Josephson-coupled rotors on a graph of seven sites and eight bonds

Each site has an angle θᵢ of period 2π, with Lᵢ = −i∂/∂θᵢ and θᵢⱼ = θᵢ − θⱼ. Enclose the lowest eigenvalue E₀ of
  (a) H = 2L₁² + 3L₂² + L₃² + 2L₄² + L₅² + L₆² + 3L₇² − 60 cos θ₁₂ − 60 cos θ₂₃ − 12 cos θ₃₄ − 12 cos θ₄₅ − 12 cos θ₄₆ − 60 cos θ₄₇ − 60 cos θ₅₇ − 60 cos θ₆₇
  (b) H = 2L₁² + 2L₂² + 2L₃² + L₄² + 3L₅² + 3L₆² + L₇² − 20 cos θ₁₂ − 16 cos θ₂₃ − 16 cos θ₃₄ − 12 cos θ₄₅ − 12 cos θ₄₆ − 16 cos θ₄₇ − 20 cos θ₅₇ − 20 cos θ₆₇
  (c) H = L₁² + L₂² + 2L₃² + L₄² + L₅² + L₆² + 2L₇² − 12 cos θ₁₂ − 12 cos θ₂₃ − 40 cos θ₃₄ − 12 cos θ₄₅ − 40 cos θ₄₆ − 12 cos θ₄₇ − 40 cos θ₅₇ − 30 cos θ₆₇

Bounds are rounded outwards (lower ones down, upper ones up). Percentages come from the rounded numbers as printed.

(a) For positive ψ, the least value of Hψ/ψ is a lower bound (Barta). Take ln ψ = 2 cos θ₁₂ + 2 cos θ₂₃ + (1/2) cos θ₃₄ + (1/2) cos θ₄₅ + (1/2) cos θ₄₆ + (3/2) cos θ₄₇ + (3/2) cos θ₅₇ + (3/2) cos θ₆₇. With aᵢⱼ for its coefficients and sᵢ = Σⱼ aᵢⱼ, Lᵢ²ψ/ψ = Σⱼ aᵢⱼ cos θᵢⱼ − (Σⱼ aᵢⱼ sin θᵢⱼ)², and by Cauchy–Schwarz the square is at most sᵢΣⱼ aᵢⱼ sin²θᵢⱼ. The sites have s = 2, 4, 5/2, 3, 2, 2, 9/2. For H = Σ CᵢLᵢ² − Σ Jᵢⱼ cos θᵢⱼ, a bond with cosine c then contributes at least −aᵢⱼ(Cᵢsᵢ + Cⱼsⱼ)(1 − c²) − [Jᵢⱼ − aᵢⱼ(Cᵢ + Cⱼ)]c:
  1–2: −32(1 − c²) − 50c ≥ −1649/32, at c = 25/32
  2–3: −29(1 − c²) − 52c ≥ −1517/29, at c = 26/29
  3–4: −(17/4)(1 − c²) − (21/2)c ≥ −21/2, at c = 1
  4–5, 4–6: −4(1 − c²) − (21/2)c ≥ −21/2, at c = 1
  4–7: −(117/4)(1 − c²) − (105/2)c ≥ −1373/26, at c = 35/39
  5–7, 6–7: −(93/4)(1 − c²) − 54c ≥ −54, at c = 1
Adding the minima, E₀ ≥ −296.1493.

For an upper bound, take cos⁸(θ₁₂/2) cos¹⁰(θ₂₃/2) cos⁴(θ₃₄/2) cos¹⁰(θ₄₇/2) cos¹⁰(θ₅₇/2) cos¹⁰(θ₆₇/2). These bonds form a tree, so their angles are independent. A power n has ⟨cos θ⟩ = n/(n + 1), and adds n²/(8n − 4) to ⟨L²⟩ at each end. A bond outside the tree has the product of these means along its path, as the sines average to 0. So ⟨H⟩ = 5·(16/15) + 4·(25/19) + 3·(4/7) + 5·(25/19) + 4·(25/19) + 4·(25/19) − 60·(8/9) − 60·(10/11) − 12·(4/5) − 12·(10/11)·(10/11) − 12·(10/11)·(10/11) − 60·(10/11) − 60·(10/11) − 60·(10/11) ≤ −271.5338.

Hence −296.1493 ≤ E₀ ≤ −271.5338, a gap of 38% of the trial energy's height above the classical minimum (336 − 271.5338 = 64.4662).

(b) Take ln ψ = cos θ₁₂ + cos θ₂₃ + cos θ₃₄ + (1/2) cos θ₄₅ + (1/2) cos θ₄₆ + cos θ₄₇ + cos θ₅₇ + cos θ₆₇. The sites have s = 1, 2, 2, 3, 3/2, 3/2, 3. The bonds give
  1–2: −6(1 − c²) − 16c ≥ −16, at c = 1
  2–3: −8(1 − c²) − 12c ≥ −25/2, at c = 3/4
  3–4: −7(1 − c²) − 13c ≥ −365/28, at c = 13/14
  4–5, 4–6: −(15/4)(1 − c²) − 10c ≥ −10, at c = 1
  4–7: −6(1 − c²) − 14c ≥ −14, at c = 1
  5–7, 6–7: −(15/2)(1 − c²) − 16c ≥ −16, at c = 1
Adding the minima, E₀ ≥ −3011/28 ≥ −107.5358.

For an upper bound, take cos⁶(θ₁₂/2) cos⁴(θ₂₃/2) cos⁶(θ₃₄/2) cos¹²(θ₄₇/2) cos⁶(θ₅₇/2) cos⁶(θ₆₇/2). So ⟨H⟩ = 4·(9/11) + 4·(4/7) + 3·(9/11) + 2·(36/23) + 4·(9/11) + 4·(9/11) − 20·(6/7) − 16·(4/5) − 16·(6/7) − 12·(12/13)·(6/7) − 12·(12/13)·(6/7) − 16·(12/13) − 20·(6/7) − 20·(6/7) ≤ −94.0122.

Hence −107.5358 ≤ E₀ ≤ −94.0122, a gap of 36% of the trial energy's height above the classical minimum (132 − 94.0122 = 37.9878).

(c) Take ln ψ = (3/2) cos θ₁₂ + (1/2) cos θ₂₃ + 2 cos θ₃₄ + (1/2) cos θ₄₅ + 2 cos θ₄₆ + (1/2) cos θ₄₇ + (3/2) cos θ₅₇ + (3/2) cos θ₆₇. The sites have s = 3/2, 2, 5/2, 5, 2, 7/2, 7/2. The bonds give
  1–2: −(21/4)(1 − c²) − 9c ≥ −255/28, at c = 6/7
  2–3: −(7/2)(1 − c²) − (21/2)c ≥ −21/2, at c = 1
  3–4: −20(1 − c²) − 34c ≥ −689/20, at c = 17/20
  4–5: −(7/2)(1 − c²) − 11c ≥ −11, at c = 1
  4–6: −17(1 − c²) − 36c ≥ −36, at c = 1
  4–7: −6(1 − c²) − (21/2)c ≥ −339/32, at c = 7/8
  5–7: −(27/2)(1 − c²) − (71/2)c ≥ −71/2, at c = 1
  6–7: −(63/4)(1 − c²) − (51/2)c ≥ −365/14, at c = 17/21
Adding the minima, E₀ ≥ −173.2224.

For an upper bound, take cos⁶(θ₁₂/2) cos⁴(θ₂₃/2) cos¹⁰(θ₃₄/2) cos¹⁴(θ₄₆/2) cos¹⁰(θ₅₇/2) cos¹⁰(θ₆₇/2). So ⟨H⟩ = 2·(9/11) + 3·(4/7) + 3·(25/19) + 2·(49/27) + 3·(25/19) + 3·(25/19) − 12·(6/7) − 12·(4/5) − 40·(10/11) − 12·(14/15)·(10/11)·(10/11) − 40·(14/15) − 12·(14/15)·(10/11) − 40·(10/11) − 30·(10/11) ≤ −157.8346.

Hence −173.2224 ≤ E₀ ≤ −157.8346, a gap of 38% of the trial energy's height above the classical minimum (198 − 157.8346 = 40.1654).